The lowest energy per electron in the attractive Hubbard model on a branched chain with four sites per cell

Spin-½ electrons move on an infinite one-dimensional lattice with sites A, B, C and D in each cell. Each cell's bonds, with the far end's cell offset in brackets, are of four types:
  α: A–B
  β: A–C
  γ: B–D
  δ: C–C(1)
Coordination numbers are 2 for A and B, 3 for C, and 1 for D.

  H = −Σ_bonds t T_ij + Σ_sites U d_i,

with T_ij = Σ_σ (c†_iσ c_jσ + h.c.), n_i = n_i↑ + n_i↓ and d_i = n_i↑ n_i↓. Here t = 1 and U = −2. What is the least x = x_c for which H + xN ≥ 0 at every electron number N? Then −x_c is the infimum of the energy per electron.

Bounds are rounded outwards (lower ones down, upper ones up), and Lanczos's values of Δ up; a tiny safety margin can shift even round values. Percentages come from the printed bounds.

A lower bound on x_c. A pair of energy Δ shows that x_c ≥ −Δ/2. At wave number k the one-electron levels solve ε⁴ + (2 cos k)ε³ − 3ε² − (4 cos k)ε + 1 = 0. Apply c†_A↑ c†_A↓ + 3 c†_C↑ c†_C↓, summed over the cells R with phase exp(ikR) at k = 0, to the empty lattice. Lanczos's recursion from this state has the diagonal elements −2, 0, −22/1861, ≈0.0021763, ≈0.0056760 and squared couplings 10.6, 1861/265, ≈6.6233, ≈6.1313. Numbers marked ≈ are rounded from exact fractions, which the later steps use. Two vectors give Δ = −1 − √(1 + 10.6) ≤ −4.4058, and further ones −4.9761, −5.1642 and −5.2333.
A larger basis has every configuration, up to translation, that H reaches in a few steps from a pair within one site. With 144 of them, the lowest Δ is about −5.280 at k = 0, −5.184 at π/6, −4.918 at π/3, −4.580 at π/2, −4.356 at 2π/3, −4.280 at 5π/6 and −4.263 at π. At k = 0 the proved bounds are:
steps | configurations | x_c is at least
1 | 12 | 2.2076
2 | 22 | 2.4902
3 | 36 | 2.5835
4 | 56 | 2.6185
6 | 112 | 2.6378
9 | 208 | 2.6414
12 | 304 | 2.6416
One electron at k = 0 has energy at most −2.4955, so x_c ≥ 2.4955, which is no better.

An upper bound. Spread the terms of one cell of H + xN over equivalent places in a cluster operator h, or in several (I, II, …). The whole is then a positive sum of symmetric copies of these, so if the empty state is lowest in each, it is an exact ground state. The table has the least x for which this was proved, with each type of term's total shared equally and with the shares optimized. In equal sharing, each of several clusters counts once for every symmetric copy that it has per cell. Sites are named by position, so B1 is site B of cell 1.
row | sites | bonds | equal weights | optimized | excess over 2.6416 | seconds
(a) | A0 B0; A0 C0; B0 D0; C0 C1 | 1α; 1β; 1γ; 1δ | 3.542 | 2.974 | 13% | <0.1
(b) | A0 B0 C0; A0 B0 D0; A0 C0 C1 | 1α 1β; 1α 1γ; 1β 1δ | 3.378 | 2.931 | 11% | 0.2
(c) | A0 B0 D0; A0 C0 C1 | 1α 1γ; 1β 1δ | 3.096 | 2.931 | 11% | 0.1
(d) | A0 B0 C0 D0; A0 B0 C0 C1 | 1α 1β 1γ; 1α 1β 1δ | 3.322 | 2.926 | 11% | 0.1
(e) | A0 B0 C0 D0; C0 A1 C1 C2 | 1α 1β 1γ; 1β 2δ | 3.570 | 2.819 | 6.7% | 0.2
(f) | A0 B0 C0 D0 C1 | 1α 1β 1γ 1δ | 2.974 | 2.925 | 11% | <0.1
(g) | A0 B0 C0 D0 A1 C1 | 1α 2β 1γ 1δ | 2.912 | 2.902 | 9.9% | 0.2
(h) | C0 A1 B1 C1 D1 C2 | 1α 1β 1γ 2δ | 3.223 | 2.814 | 6.5% | 0.2
(i) | A0 B0 C0 D0 A1 B1 C1 | 2α 2β 1γ 1δ | 2.901 | 2.900 | 9.8% | 1
(j) | A0 C0 A1 B1 C1 D1 C2 | 1α 2β 1γ 2δ | 3.040 | 2.800 | 6.0% | 1

Row (a), with sites numbered from 1 as listed, has bonds α 12 in I, β 12 in II, γ 12 in III and δ 12 in IV. At x = 2.98, take
  h on I = −T_12 + 0.076 d_1 − 2.041 d_2 + 0.382 n_1 + 2.64 n_2.
  h on II = −T_12 − 2.076 d_1 + 0.085 d_2 + 2.598 n_1 + 0.388 n_2.
  h on III = −T_12 + 0.041 d_1 − 2 d_2 + 0.34 n_1 + 2.98 n_2.
  h on IV = −T_12 − 2.085(d_1 + d_2)/2 + 2.592(n_1 + n_2)/2.
With 1, 2, … electrons the lowest levels are all positive: about 0.003, 0.006, 2.55, 4.08 on I; 0.003, 0.006, 2.48, 3.98 on II; 0.004, 0.008, 2.96, 4.68 on III; 0.30, 0.004, 1.85, 3.10 on IV. So x_c ≤ 2.98. The table's 2.974 has a separate certificate, not shown, with less rounded coefficients.

Row (b) has bonds α 12, β 13 in I, α 12, γ 23 in II and β 12, δ 23 in III. At x = 2.94, take
  h on I = −0.489 T_12 + 0.038 d_1 − 0.957 d_2 + 0.192 n_1 + 1.27 n_2 + 0.002 n_3.
  h on II = −0.511 T_12 − T_23 + 0.042 d_1 − 1.043 d_2 − 2 d_3 + 0.199 n_1 + 1.67 n_2 + 2.94 n_3.
  h on III = −T_12 − T_23 − 2.08 d_1 − 1.933 d_2 − 0.067 d_3 + 2.549 n_1 + 2.104 n_2 + 0.834 n_3.
The levels are all positive: about 0.002, 0.004, 0.007, 0.01, 1.25, 2.01 on I; 0.002, 0.005, 1.12, 1.84, 4.75, 6.62 on II; 0.17, 0.008, 1.46, 2.49, 5.06, 6.89 on III. So x_c ≤ 2.94. The table's 2.931 has a separate certificate.

Row (e) has bonds α 12, β 13, γ 24 in I and β 23, δ 13 34 in II. At x = 2.83, take
  h on I = −T_12 − T_24 + 0.102 d_1 − 2 d_2 − 2 d_4 + 0.412 n_1 + 2.83 n_2 + 0.003 n_3 + 2.83 n_4.
  h on II = −T_23 − (T_13 + T_34)/2 − 2.102 d_2 − 0.482(d_1 + d_4)/2 − 1.518 d_3 + 2.418 n_2 + 0.97(n_1 + n_4)/2 + 1.857 n_3.
The levels are all positive: about 0.003, 0.006, 0.01, 0.02, 1.87, 2.93, 6.08, 8.25 on I; 0.11, 0.006, 0.42, 0.70, 1.79, 2.41, 4.85, 6.39 on II. So x_c ≤ 2.83. The table's 2.819 has a separate certificate.

Row (j) is best, and equal weights reach only 2.901. Result: 2.6416 ≤ x_c ≤ 2.8. So no larger complex can lie more than 0.1584 per electron below the best of the trial states. The upper bound comes from row (j), by a separate certificate that is not shown.